A separable force with a repulsive part

(a) An s wave u(r), with u(0) = 0, has the energy ∫u′² − g(∫Au)² + h(∫Bu)², where A = e^(−r) − e^(−2r), B = e^(−3r), g = 20 and h = 6. Enclose its lowest energy E₀.
(b) As in (a), with g = 36.

Bounds are rounded outwards (lower ones down, upper ones up), and the test's values are rounded towards 1. Gaps and percentages come from the rounded numbers as printed.

(a) Dropping both positive terms, E₀ ≥ −g∫A² = −20(1/2 − 1/3 − 1/3 + 1/4) = −5/3. To keep the kinetic energy, let [·, ·] be the form of the inverse of κ² − d²/dr², so that [e^(−ar), e^(−br)] = 1/((a + b)(a + κ)(b + κ)). By Cauchy–Schwarz, E₀ ≥ −κ² exactly when g([A, A] − [A, B]²/(1/h + [B, B])) ≤ 1.

Without the repulsion, κ = 7/8 passes, as g[A, A] = 20(32/225 − 64/1035 − 64/1035 + 16/529) = 7744/7935 ≤ 1. So E₀ ≥ −49/64.

At κ = 5/6, [A, A] = 18/121 − 12/187 − 12/187 + 9/289 = 1803/34969, [A, B] = 9/253 − 36/1955 = 369/21505 and [B, B] = 6/529. The test gives 20(1803/34969 − (369/21505)²/(565/3174)) ≤ 0.9982, so E₀ ≥ −25/36.

At κ = 4/5, [A, A] = 25/162 − 25/378 − 25/378 + 25/784 = 3425/63504, [A, B] = 25/684 − 5/266 = 85/4788 and [B, B] = 25/2166. The test gives 20(3425/63504 − (85/4788)²/(193/1083)) ≥ 1.043, so E₀ < −16/25.

So −0.6945 ≤ E₀ ≤ −0.6400, a gap of 7.9% of the binding energy. Numerically (uncertified) E₀ ≈ −0.69206. On the same scale the lower bounds −1.6667, −0.7657 and −0.6945 miss it by 141%, 11% and 0.35%, and the upper by 7.5%.

(b) Dropping both positive terms, E₀ ≥ −g∫A² = −36(1/2 − 1/3 − 1/3 + 1/4) = −3.

Without the repulsion, κ = 3/2 passes, as g[A, A] = 36(2/25 − 4/105 − 4/105 + 1/49) = 1068/1225 ≤ 1. So E₀ ≥ −9/4.

At κ = 7/5, [A, A] = 25/288 − 25/612 − 25/612 + 25/1156 = 2225/83232, [A, B] = 25/1056 − 5/374 = 185/17952 and [B, B] = 25/2904. The test gives 36(2225/83232 − (185/17952)²/(509/2904)) ≤ 0.941, so E₀ ≥ −49/25.

At κ = 4/3, [A, A] = 9/98 − 3/70 − 3/70 + 9/400 = 561/19600, [A, B] = 9/364 − 9/650 = 99/9100 and [B, B] = 3/338. The test gives 36(561/19600 − (99/9100)²/(89/507)) ≥ 1.0061, so E₀ < −16/9.

So −1.960 ≤ E₀ ≤ −1.777, a gap of 10% of the binding energy. Numerically (uncertified) E₀ ≈ −1.7937. On the same scale the lower bounds −3.000, −2.250 and −1.960 miss it by 67%, 25% and 9.3%, and the upper by 0.93%.